Ising triangular-lattice fragment of six spins with a staggered mode

With Pauli matrices X, Y, Z, and no cut-off on the quanta, whose energy is the unit,
H = h + a†a + gV(a + a†), g = 0.2,
h = 0.25(X₁ + X₂ + X₃ + X₄ + X₅ + X₆) − 0.25(Z₁Z₂ + Z₂Z₃ + Z₂Z₆ + Z₃Z₄ + Z₃Z₅ + Z₃Z₆ + Z₄Z₅),
V = X₁ − X₂ + X₃ − X₄ − X₅ + X₆.
Enclose the lowest energy E.

Bounds are rounded outwards (lower ones down, upper ones up). Gaps come from the printed numbers.

h has the lowest level −2.1423. With |A|² = A†A, dropping |a + gV|² leaves h − 0.04V² ≥ −2.357, where
V² = 6 − 2(X₁X₂ − X₁X₃ + X₁X₄ + X₁X₅ − X₁X₆ + X₂X₃ − X₂X₄ − X₂X₅ + X₂X₆ + X₃X₄ + X₃X₅ − X₃X₆ − X₄X₅ + X₄X₆ + X₅X₆).
The bound ignores the commutators
C = [h, V] = −0.5i(Y₁Z₂ − Z₁Y₂ − Y₂Z₃ + Z₂Y₃ − Y₂Z₆ + Z₂Y₆ + Y₃Z₄ − Z₃Y₄ + Y₃Z₅ − Z₃Y₅ + Y₃Z₆ + Z₃Y₆ − Y₄Z₅ − Z₄Y₅),
D = [V, C] = 2(Y₁Y₂ + Z₁Z₂ + Y₂Y₃ + Z₂Z₃ + Y₂Y₆ + Z₂Z₆ + Y₃Y₄ + Z₃Z₄ + Y₃Y₅ + Z₃Z₅ − Y₃Y₆ + Z₃Z₆ − Y₄Y₅ + Z₄Z₅),
C†C = 3.5 − 0.5(X₁X₂ − Y₁Y₃ − Z₁Z₃ − Y₁Y₆ − Z₁Z₆ + X₂X₃ + Y₂Y₃ − Z₂Z₃ − Y₂Y₄ − Z₂Z₄ − Y₂Y₅ − Z₂Z₅ + X₂X₆ + Y₂Y₆ − Z₂Z₆ + X₃X₄ + Y₃Y₄ − Z₃Z₄ + X₃X₅ + Y₃Y₅ − Z₃Z₅ − X₃X₆ − Y₃Y₆ − Z₃Z₆ − X₄X₅ − Y₄Y₅ − Z₄Z₅ + Y₄Y₆ − Z₄Z₆ + Y₅Y₆ − Z₅Z₆) + 0.5(Y₁Z₂Y₃Z₄ − Y₁Z₂Z₃Y₄ − Z₁Y₂Y₃Z₄ + Z₁Y₂Z₃Y₄ + Y₁Z₂Y₃Z₅ − Y₁Z₂Z₃Y₅ − Z₁Y₂Y₃Z₅ + Z₁Y₂Z₃Y₅ + Y₁Z₂Y₃Z₆ + Y₁Z₂Z₃Y₆ − Z₁Y₂Y₃Z₆ − Z₁Y₂Z₃Y₆ − Y₁Z₂Y₄Z₅ − Y₁Z₂Z₄Y₅ + Z₁Y₂Y₄Z₅ + Z₁Y₂Z₄Y₅ + Y₂Z₃Y₄Z₅ + Y₂Z₃Z₄Y₅ − Z₂Y₃Y₄Z₅ − Z₂Y₃Z₄Y₅ − Y₂Y₃Z₄Z₆ + Y₂Z₃Y₄Z₆ + Z₂Y₃Z₄Y₆ − Z₂Z₃Y₄Y₆ − Y₂Y₃Z₅Z₆ + Y₂Z₃Y₅Z₆ + Z₂Y₃Z₅Y₆ − Z₂Z₃Y₅Y₆ + Y₂Y₄Z₅Z₆ + Y₂Z₄Y₅Z₆ − Z₂Y₄Z₅Y₆ − Z₂Z₄Y₅Y₆ − Y₃Y₄Z₅Z₆ − Y₃Z₄Y₅Z₆ − Z₃Y₄Z₅Y₆ − Z₃Z₄Y₅Y₆).

Eigenstates have ⟨[H, Va]⟩ = ⟨(C − V)a − gV²⟩ = 0. Adding cg times this and its adjoint turns the square into |a + g(1 − c)V − gcC|², and leaves h − g²[(1 + c²)V² − c(1 − c)D + c²C†C]. Its lowest level, a lower bound on E for any c, is at least −2.303 at c = 0.15, −2.297 at 0.2, −2.297 at 0.25, −2.303 at 0.3 and −2.333 at 0.4 (near the best of eleven values tried, 20 ms in all). For c = 0.25 the operator is
h − 0.0425V² + 0.0075D − 0.0025C†C.

The adiabatic bound works with the coordinate q = (a + a†)/2 instead. The zero-point energy of an oscillator of frequency κ gives a†a ≥ (1 − κ²)q² − (1 − κ)/2, and what is left can be minimized at each q. The lowest level of h + 0.4qV is concave in q, so it lies above its chords, and its slope is at most 2.4 in size. At q = −1.4, −1.2, …, 1.4 it is at least −3.62, −3.206, −2.833, −2.535, −2.333, −2.21, −2.153, −2.143, −2.171, −2.244, −2.375, −2.57, −2.85, −3.212, −3.623. With κ = 0.45 the worst piece is −2.143 − 0.14q + 0.7975q² − 0.275, at q ≈ 0.088, so E ≥ −2.425. A finer and wider grid gives −2.405 at κ = 0.5, and a coherent state at q = 0.05 gives E ≤ −2.143.

Ritz gives −2.214 with 1 quantum, −2.2319 with 2 and −2.236225 with 4. From below, E ≥ x if every 64×64 pivot Fₙ = h + n − x − (n + 1)g²VFₙ₊₁⁻¹V is positive, where a completed square shows Fₙ ≥ n/2 for large n. With that and Ritz at 17 quanta, E is in [−2.2363056, −2.2363055] (90 ms). Relative to the shift from h's level (≈ 0.0940) the gaps are 128% (square), 65% (commutator) and 179% (adiabatic).

uncertified means | h | V² | D | C†C
lowest level at c = 0 | −1.99 | 9.18 | 13.43 | 6.82
at c = 0.25 | −1.98 | 9.47 | 13.27 | 6.66
Ritz state, with ⟨a†a⟩ ≈ 0.087 | −2.04 | 6.00 | 10.86 | 7.69

As g varies, with the lower bounds on the left:
g | square | commutator (c) | adiabatic (κ) | E | coherent state
0.05 | −2.152 | −2.149 (0.25) | −2.159 (0.97) | [−2.147, −2.146] | −2.142
0.1 | −2.182 | −2.170 (0.25) | −2.194 (0.9) | [−2.160, −2.159] | −2.142
0.15 | −2.242 | −2.212 (0.25) | −2.269 (0.75) | [−2.186, −2.185] | −2.142
0.2 | −2.357 | −2.297 (0.25) | −2.405 (0.5) | [−2.237, −2.236] | −2.143
0.3 | −3.463 | −3.442 (0.05) | −3.838 (0.1) | [−3.370, −3.369] | −3.354
0.4 | −5.861 | −5.853 (0.03) | −6.311 (0.05) | [−5.824, −5.823] | −5.820